Si¹²⁺, 2p4p ¹P: a two-sided bound from the variance of an open-shell trial state

Electrons 1 and 2 move around a fixed nucleus of charge 14. Their distances from it are a and b, and from each other u, and ∇ acts on the coordinates of both. E is the second level with orbital angular momentum 1 and even parity whose spatial part is symmetric in 1 and 2. In units of 1/14 bohr and 196 hartree
  H = −∇²/2 + V, with V = −1/a − 1/b + 1/(14u).
The task is to bound E from both sides, without a basis set.

The configurations are |a − b| ≤ u ≤ a + b. The cosines of the triangle's angles at 1, 2 and the nucleus are c₁ = (a² + u² − b²)/(2au), c₂ = (b² + u² − a²)/(2bu) and c = (a² + b² − u²)/(2ab). The Cartesian coordinates x₁, y₁, x₂, y₂ are measured from the nucleus. States of this symmetry can be taken to be ψ = χ(F(a, b, u) − F(b, a, u)), where χ = x₁y₂ − y₁x₂. As ∇²χ = 0, ∇²(χf) = χΔf, where Δf = ∇²f + 2∇χ·∇f/χ. Then
  |∇a|² = 1, |∇b|² = 1, |∇u|² = 2, ∇a·∇b = 0, ∇a·∇u = c₁, ∇b·∇u = c₂, Δa = 4/a, Δb = 4/b, Δu = 8/u.
Hψ has the same form, with F replaced by VF − ΔF/2.

Let E₊ be the next level of this symmetry above E, and E₋ the one below. On these states (H − E)(H − E₊) ≥ 0 and (H − E₋)(H − E) ≥ 0, as no level lies between. For a trial state with E₋ < ⟨H⟩ < E₊ and variance σ² = ⟨H²⟩ − ⟨H⟩², that gives
  ⟨H⟩ − σ²/(E₊ − ⟨H⟩) ≤ E ≤ ⟨H⟩ + σ²/(⟨H⟩ − E₋) (the Temple–Kato inequalities).
E₋ may be replaced by a variational upper bound that is still below ⟨H⟩. E₊ may be replaced by a proved lower bound that is still above ⟨H⟩, but not by a variational estimate, which is too high. So first bound E₊ from below.

Leaving out the repulsion can only lower each level. In what is left, K = −∇²/2 − 1/a − 1/b, the electrons move independently in hydrogen-like orbitals of energy −1/(2n²). Its lowest states of this symmetry are 2p3p, 2p4p, 2p5p and so on, so this alone gives E₊ ≥ −29/200 ≈ −0.145. From here on, proved bounds are rounded outwards at each step, starting from unrounded values. The final window comes from the printed bounds, as does its share of the binding energy, which is rounded up.

To keep part of the repulsion, use Bazley's projection. For orthonormal states |i⟩ and the matrix U with entries ⟨i|u|j⟩, Cauchy–Schwarz gives 1/u ≥ Σ|i⟩(U⁻¹)ᵢⱼ⟨j|. Take the N lowest states of K. Then H is above an operator that is K + U⁻¹/14 on their span, and K on the rest.
  state | level of K | its row of U, up to the diagonal
  2p3p | −13/72 | 13.7896
  2p4p | −5/32 | −3.4012, 23.7050
  2p5p | −29/200 | −1.3263, −6.1582, 36.9538
E₊ is at least the smaller of the N × N matrix's third eigenvalue and the first level of K that is left out.
  N | third eigenvalue | first level left out
  3 | −0.1430 | −0.1389
With the exact U, N = 3 proves E₊ ≥ −0.1430.

For the level below, the trial state with F = exp(−0.22a − 0.48b) proves E₋ ≤ −0.1743.

Now take F = P exp(−S), with S = αa + βb, where α < β, so that electron 1 is the outer one. Then
  VF − ΔF/2 = (WP + ∇S·∇P − ΔP/2) exp(−S), with W = V + ΔS/2 − |∇S|²/2 = (2α − 1)/a + (2β − 1)/b + 1/(14u) − α²/2 − β²/2.
The variance is the squared norm of (H − ⟨H⟩)ψ for a normalized ψ. Minimizing σ² itself can drift to the higher, more diffuse levels, where it is smaller. A large variational calculation, which is no part of the proof, puts E near e = −0.1527 (computed), so minimize ⟨(H − e)²⟩ = σ² + (⟨H⟩ − e)² instead.
Each round shows how much of the variance lies in a few regions, which are set from that calculation, but chooses its term by scanning a fixed list of 36 terms for P. Any that push α too low or above 0.94β are set aside. The best of the rest, one of the next four and a few drawn at random are shortlisted and optimized more precisely, and the best of them is kept. The tables leave out near-ties with it. For each state that is kept, P is optimized again after S is rounded. These rounds are only computed, and the last state is then treated rigorously.

The outer orbital has two radial nodes, so start with S = 0.236a + 0.5b and P = 75.6 − 20.1a + a².
Then ⟨H⟩ ≈ −0.15267682 and σ² ≈ 5.2×10⁻⁷. Temple's correction is about 5.2×10⁻⁷/0.0097 ≈ 5.4×10⁻⁵.

Round 1. Of six regions, which may overlap, those with the most variance are:
  region | probability | share of σ²
  u < 10 | 7% | 68%
  max(a, b) < 10 | 9% | 68%
  c > 0.6 | 10% | 54%
Some shortlisted terms have these values of ∇S·∇g − Δg/2:
  g = u: −4/u + αc₁ + βc₂
  g = a²b: −2a²/b − 5b + 2αab + βa²
  g = u/(20 + u): −4/(u(20 + u)) + αc₁/(20 + u) + βc₂/(20 + u) + 6/(20 + u)² − αuc₁/(20 + u)² − βuc₂/(20 + u)² − 2u/(20 + u)³
  g = b²/(10 + a + b): −5/(10 + a + b) + 2βb/(10 + a + b) + 2b²/(a(10 + a + b)²) + 4b/(10 + a + b)² − αb²/(10 + a + b)² − βb²/(10 + a + b)² − 2b²/(10 + a + b)³
With all the parameters optimized again for each shortlisted term:
  term | its coefficient | ⟨(H − e)²⟩
  u | −0.10 | 3.38×10⁻⁷
  (a² + b² − u²)/(10 + a + b)² | 2.4 | 3.88×10⁻⁷
  a²b | 0.00014 | 5.00×10⁻⁷
  u/(20 + u) | −5.7 | 2.13×10⁻⁷
  b²/(10 + a + b) | 0.28 | 4.95×10⁻⁷
Keep u/(20 + u). Rounded, S = 0.2365a + 0.5b and P = 76 − 19.95a + a² − 6u/(20 + u).
Then ⟨H⟩ ≈ −0.15267798 and σ² ≈ 2.1×10⁻⁷. Temple's correction is about 2.1×10⁻⁷/0.0097 ≈ 2.2×10⁻⁵.

Round 2. Of six regions, which may overlap, those with the most variance are:
  region | probability | share of σ²
  u < 10 | 7% | 24%
  max(a, b) < 10 | 9% | 21%
  c > 0.6 | 10% | 45%
Some shortlisted terms have these values of ∇S·∇g − Δg/2:
  g = u³: −18u + 3αu²c₁ + 3βu²c₂
  g = a²u: −4a²/u − 5u − 2ac₁ + 2αau + αa²c₁ + βa²c₂
With all the parameters optimized again for each shortlisted term:
  term | its coefficient | ⟨(H − e)²⟩
  u²/(10 + a + b) | 0.11 | 1.48×10⁻⁷
  u³ | 0.00014 | 9.93×10⁻⁸
  a²u | 0.00048 | 8.12×10⁻⁸
  b²/(10 + a + b) | 0.28 | 1.92×10⁻⁷
Keep a²u. Rounded, S = 0.237a + 0.5b and P = 76.6 − 20.04a + a² − 8u/(20 + u) + 0.00048a²u.
Then ⟨H⟩ ≈ −0.152679588 and σ² ≈ 8.2×10⁻⁸. Temple's correction is about 8.2×10⁻⁸/0.0097 ≈ 8.5×10⁻⁶.

Round 3. Of six regions, which may overlap, those with the most variance are:
  region | probability | share of σ²
  u < 10 | 7% | 63%
  max(a, b) < 10 | 9% | 56%
  c > 0.6 | 10% | 44%
Some shortlisted terms have these values of ∇S·∇g − Δg/2:
  g = b/(10 + a + b)²: −2/(b(10 + a + b)²) + β/(10 + a + b)² + 6/(10 + a + b)³ + 4b/(a(10 + a + b)³) − 2αb/(10 + a + b)³ − 2βb/(10 + a + b)³ − 6b/(10 + a + b)⁴
  g = b²: 2βb − 5
With all the parameters optimized again for each shortlisted term:
  term | its coefficient | ⟨(H − e)²⟩
  ab/(10 + a + b) | no gain (meaning under about 1%)
  b/(10 + a + b)² | −15 | 7.63×10⁻⁸
  b² | 0.0049 | 7.58×10⁻⁸
  b(a² + b² − u²)/(10 + a + b)³ | 12 | 5.89×10⁻⁸
  u/(10 + a + b)² | 17 | 7.09×10⁻⁸
Keep b(a² + b² − u²)/(10 + a + b)³. Rounded, S = 0.237a + 0.5b and P = 76.7 − 20.08a + a² − 8u/(20 + u) + 0.0006a²u + 12b(a² + b² − u²)/(10 + a + b)³.
Then ⟨H⟩ ≈ −0.152679621 and σ² ≈ 5.9×10⁻⁸. Temple's correction is about 5.9×10⁻⁸/0.0097 ≈ 6.1×10⁻⁶.

Round 4. Of six regions, which may overlap, those with the most variance are:
  region | probability | share of σ²
  u < 10 | 7% | 45%
  max(a, b) < 10 | 9% | 39%
  c > 0.6 | 10% | 45%
Some shortlisted terms have these values of ∇S·∇g − Δg/2:
  g = a² + b² − u²: 2αa + 2βb − 2αuc₁ − 2βuc₂
  g = b²/(10 + a + b)²: −5/(10 + a + b)² + 2βb/(10 + a + b)² + 4b²/(a(10 + a + b)³) + 8b/(10 + a + b)³ − 2αb²/(10 + a + b)³ − 2βb²/(10 + a + b)³ − 6b²/(10 + a + b)⁴
  g = bu²: −10b − 2u²/b − 2uc₂ + βu² + 2αbuc₁ + 2βbuc₂
With all the parameters optimized again for each shortlisted term:
  term | its coefficient | ⟨(H − e)²⟩
  u | no gain
  b/(10 + a + b)² | −15 | 5.40×10⁻⁸
  a² + b² − u² | no gain
  b²/(10 + a + b)² | 4.8 | 5.17×10⁻⁸
  bu² | 0.000045 | 5.77×10⁻⁸
  ab/(10 + a + b) | −0.015 | 5.80×10⁻⁸
Keep b²/(10 + a + b)². Rounded, S = 0.237a + 0.5b and P = 77.2 − 20.11a + a² − 8u/(20 + u) + 0.00056a²u + 10b(a² + b² − u²)/(10 + a + b)³ + 5b²/(10 + a + b)².
Then ⟨H⟩ ≈ −0.152679599 and σ² ≈ 5.2×10⁻⁸. Temple's correction is about 5.2×10⁻⁸/0.0097 ≈ 5.4×10⁻⁶.

Round 5. Of six regions, which may overlap, those with the most variance are:
  region | probability | share of σ²
  u < 10 | 7% | 38%
  max(a, b) < 10 | 9% | 34%
  c > 0.6 | 10% | 53%
With all the parameters optimized again for each shortlisted term:
  term | its coefficient | ⟨(H − e)²⟩
  b² | −0.0036 | 5.09×10⁻⁸
  ab/(10 + a + b) | −0.048 | 4.53×10⁻⁸
  u/(10 + a + b)² | 18 | 4.20×10⁻⁸
  (a² + b² − u²)/(10 + a + b)³ | no gain
  (a − b)²/(20 + u) | 0.031 | 4.51×10⁻⁸
  bu/(10 + a + b)² | −1.5 | 4.37×10⁻⁸
Keep u/(10 + a + b)². Rounded, S = 0.237a + 0.5001b and P = 76.7 − 20.06a + a² − 9.75u/(20 + u) + 0.0006a²u + 9b(a² + b² − u²)/(10 + a + b)³ + 6b²/(10 + a + b)² + 17u/(10 + a + b)².
Then ⟨H⟩ ≈ −0.152679651 and σ² ≈ 4.2×10⁻⁸. Temple's correction is about 4.2×10⁻⁸/0.0097 ≈ 4.3×10⁻⁶.

Round 6. Of six regions, which may overlap, those with the most variance are:
  region | probability | share of σ²
  u < 10 | 7% | 30%
  max(a, b) < 10 | 9% | 25%
  c > 0.6 | 10% | 52%
With all the parameters optimized again for each shortlisted term:
  term | its coefficient | ⟨(H − e)²⟩
  (a − b)²/(20 + u) | −0.022 | 4.15×10⁻⁸
  bu² | 0.00025 | 3.26×10⁻⁸
  u/(10 + a + b) | −2.4 | 4.01×10⁻⁸
  b²/(10 + a + b) | −0.18 | 4.15×10⁻⁸
Keep bu². Rounded, S = 0.2367a + 0.5007b and P = 75.5 − 19.95a + a² − 11.7u/(20 + u) + 0.00053a²u + 10b(a² + b² − u²)/(10 + a + b)³ + 2b²/(10 + a + b)² + 40u/(10 + a + b)² + 0.00025bu².
Then ⟨H⟩ ≈ −0.152679699 and σ² ≈ 3.3×10⁻⁸. Temple's correction is about 3.3×10⁻⁸/0.0097 ≈ 3.4×10⁻⁶.

Round 7. Of six regions, which may overlap, those with the most variance are:
  region | probability | share of σ²
  u < 10 | 7% | 34%
  max(a, b) < 10 | 9% | 25%
  c > 0.6 | 10% | 51%
Some shortlisted terms have these values of ∇S·∇g − Δg/2:
  g = au²: −10a − 2u²/a − 2uc₁ + αu² + 2αauc₁ + 2βauc₂
  g = bu: −4b/u − 2u/b − c₂ + βu + αbc₁ + βbc₂
  g = 1/(10 + a + b): 2/(a(10 + a + b)²) + 2/(b(10 + a + b)²) − α/(10 + a + b)² − β/(10 + a + b)² − 2/(10 + a + b)³
With all the parameters optimized again for each shortlisted term:
  term | its coefficient | ⟨(H − e)²⟩
  au² | −0.00045 | 2.23×10⁻⁸
  b² | −0.0077 | 2.95×10⁻⁸
  u²/(10 + a + b) | −0.024 | 3.18×10⁻⁸
  bu | −0.0093 | 2.80×10⁻⁸
  1/(10 + a + b) | 14 | 3.20×10⁻⁸
  b²/(10 + a + b) | −0.45 | 2.94×10⁻⁸
Keep au². Rounded, S = 0.237a + 0.501b and P = 75.3 − 20a + a² − 14u/(20 + u) + 0.0014a²u + 10b(a² + b² − u²)/(10 + a + b)³ + b²/(10 + a + b)² + 62u/(10 + a + b)² + 0.0004bu² − 0.00046au².
Then ⟨H⟩ ≈ −0.152679752 and σ² ≈ 2.2×10⁻⁸. Temple's correction is about 2.2×10⁻⁸/0.0097 ≈ 2.3×10⁻⁶.

Round 8. Of six regions, which may overlap, those with the most variance are:
  region | probability | share of σ²
  u < 10 | 7% | 40%
  max(a, b) < 10 | 9% | 31%
  c > 0.6 | 10% | 41%
Some shortlisted terms have these values of ∇S·∇g − Δg/2:
  g = a³: 3αa² − 9a
With all the parameters optimized again for each shortlisted term:
  term | its coefficient | ⟨(H − e)²⟩
  (a² + b² − u²)/(10 + a + b) | −0.040 | 2.05×10⁻⁸
  (a − b)/(20 + u) | −1.6 | 2.06×10⁻⁸
  a² + b² − u² | −0.0032 | 1.87×10⁻⁸
  a³ | 0.0049 | 2.16×10⁻⁸
Keep a² + b² − u². Rounded, S = 0.237a + 0.501b and P = 75.3 − 19.96a + a² − 15.6u/(20 + u) + 0.00162a²u + 12b(a² + b² − u²)/(10 + a + b)³ + 3b²/(10 + a + b)² + 66u/(10 + a + b)² + 0.00044bu² − 0.0007au² − 0.0032(a² + b² − u²).
Then ⟨H⟩ ≈ −0.152679782 and σ² ≈ 1.9×10⁻⁸. Temple's correction is about 1.9×10⁻⁸/0.0097 ≈ 2.0×10⁻⁶.

Round 9. Of six regions, which may overlap, those with the most variance are:
  region | probability | share of σ²
  u < 10 | 7% | 40%
  max(a, b) < 10 | 9% | 35%
  c > 0.6 | 10% | 40%
Some shortlisted terms have these values of ∇S·∇g − Δg/2:
  g = a⁴: 4αa³ − 14a²
With all the parameters optimized again for each shortlisted term:
  term | its coefficient | ⟨(H − e)²⟩
  bu | −0.013 | 1.19×10⁻⁸
  u | −0.24 | 1.58×10⁻⁸
  a⁴ | no gain
Keep bu. Rounded, S = 0.237a + 0.5011b and P = 76.4 − 20.035a + a² − 11.6u/(20 + u) + 0.00152a²u + 18b(a² + b² − u²)/(10 + a + b)³ + 8.5b²/(10 + a + b)² + 23u/(10 + a + b)² + 0.00091bu² − 0.00076au² − 0.0052(a² + b² − u²) − 0.013bu.
Then ⟨H⟩ ≈ −0.152679824 and σ² ≈ 1.2×10⁻⁸. Temple's correction is about 1.2×10⁻⁸/0.0097 ≈ 1.2×10⁻⁶.
One more round still finds a gain, but only nine were planned, so stop here.

For the last state kept, quadrature with rigorous error bounds gives ⟨H⟩ ≈ −0.152679824 and σ² ≤ 1.17×10⁻⁸. The corrections are at most 1.17×10⁻⁸/0.00967 ≤ 1.21×10⁻⁶ below and 1.17×10⁻⁸/0.0216 ≤ 5.42×10⁻⁷ above, which proves −0.15268104 ≤ E ≤ −0.152679282.

The window is 1.8×10⁻⁶ wide, at most 6.4×10⁻⁵ of the binding energy below the continuum for this symmetry at −0.125. For comparison, the large variational calculation gives E ≈ −0.152680 (computed).